Delsarte–Yudin bounds for 67 particles on the sphere S² with the double-Gaussian potential exp(−2.5r²) − 0.5 exp(−7.5r²)

N = 67 classical particles lie on the unit sphere in ℝ³, and r is the chord between two. The energy E sums exp(−2.5r²) − 0.5 exp(−7.5r²) over all 2211 pairs, and E₀ is its minimum. Particles may coincide.

Bounds are rounded outwards (lower ones down, upper ones up). Gaps and the slack on the trial come from the printed bounds.

Write exp(−2.5r²) − 0.5 exp(−7.5r²) as f(t), with t = x·y = 1 − r²/2. The zonal polynomials of S² are P₁ = t, P₂ = (3t² − 1)/2, P₃ = (5t³ − 3t)/2, P₄ = (35t⁴ − 30t² + 3)/8, P₅ = (63t⁵ − 70t³ + 15t)/8, … By the addition theorem, each structure factor S_k = 1 + (2/67) Σ_pairs P_k(t) is a sum of squares. For h = Σ c_k P_k,
E = 2244.5 c₀ − 33.5 h(1) + Σ_pairs (f − h) + 33.5 Σ_(k≥1) c_k S_k,
so E₀ ≥ 2244.5 c₀ − 33.5 h(1) if h ≤ f and c₁, c₂, … ≥ 0. Numerically f = 0.0833 + 0.193 P₁ + 0.192 P₂ + 0.119 P₃ + 0.0393 P₄ − 0.0107 P₅ − 0.0297 P₆ − 0.0299 P₇ + … The negative P₅ term rules out h = f.

Linear programs find h, and interval arithmetic proves h ≤ f. The dual optimum (uncertified) gives a particle w partners at each contact point t, and its first negative S_k shows the least degree worth trying next.
degree | t (w) with w ≥ 0.01 | f(t) | lower bound | next S_k ≤ −0.002 (k ≤ 30) | seconds
1 | −0.015 (66) | 0.006 | 13 | S₂ = −32 | 0.07
2 | −1 (16.5), 0.313 (49.5) | 5×10⁻⁵, 0.032 | 53.3 | S₃ = −35 | 0.07
3 | −0.584 (33), 0.552 (33), 1 (0.01) | 0.0004, 0.106, 0.5 | 117.8 | S₄ = −24 | 0.08
4 | −1 (5.7), −0.442 (28.1), 0.452 (27.8), 1 (4.5) | 5×10⁻⁵, 0.001, 0.064, 0.5 | 136.287 | S₅ = −0.74 | 0.08
5 | −1 (5.6), −0.447 (27.9), 0.447 (27.9), 1 (4.6) | 5×10⁻⁵, 0.001, 0.063, 0.5 | 136.294 | – | 0.09

The best of 300 descents puts the particles on 12 sites, to within r = 0.02: 7 sites holding 6 and 5 sites holding 5. Between sites t runs from −1 to 0.494. Its S_k start 0.017, 0.0063, 0.021, 0.029, 0.63, 29, 0.19. Its verified energy gives 136.294 ≤ E₀ ≤ 136.683. Random positions average 184.24, so the correlation energy (the amount that the upper bound saves) is 47.56. Relative to the correlation energy, the gap is 260% at degree 1, 175% at 2, 40% at 3, 0.83% at 4 and 0.82% at 5.

A short certificate is exactly
h = 0.068179 + 0.15976 P₁ + 0.15366 P₂ + 0.09022 P₃ + 0.02818 P₄,
with h ≤ f proved on 16 subintervals. It has h(1) = 0.499999 against f(1) = 0.5, so E₀ ≥ 136.277. Its slack on the trial is 0.406. From unrounded values, the S_k supply 52.9% of that, including S₁ (22.4%), S₂ (8.0%), S₃ (15.7%) and S₄ (6.8%). The table shares out the rest, assigning the trial's pairs to the nearest local minimum of f − h.
t | P₁, P₂, P₃, P₄ | f | h | pairs | share of slack
−1 | −1, 1, −1, 1 | 0.000045 | 0.000039 | 186 | 4.8%
−0.442 | −0.442, −0.207, 0.447, −0.191 | 0.000739 | 0.000732 | 933 | 14.4%
0.453 | 0.453, −0.192, −0.447, −0.21 | 0.064757 | 0.064755 | 937 | 27.9%
1 | 1, 1, 1, 1 | 0.500000 | 0.499999 | 155 | under 0.1%

The same h gives E₀ ≥ 0.0340895N² − 0.2499995N for every N.
N | lower | trial's sites × occupancy | upper
65 | 127.778 | 5×6 + 7×5 | 128.220
66 | 131.993 | 6×6 + 6×5 | 132.422
67 | 136.277 | 7×6 + 5×5 | 136.683
68 | 140.629 | 8×6 + 4×5 | 141.025
69 | 145.050 | 9×6 + 3×5 | 145.369

Must particles come close? If all pairs have r ≥ r₀, h ≤ f is only needed there, and degree 30 gives E ≥ 136.438 for r₀ = 0.02 and E ≥ 137.188 for r₀ = 0.05. The last exceeds the upper bound, so every ground state has a pair with r < 0.05.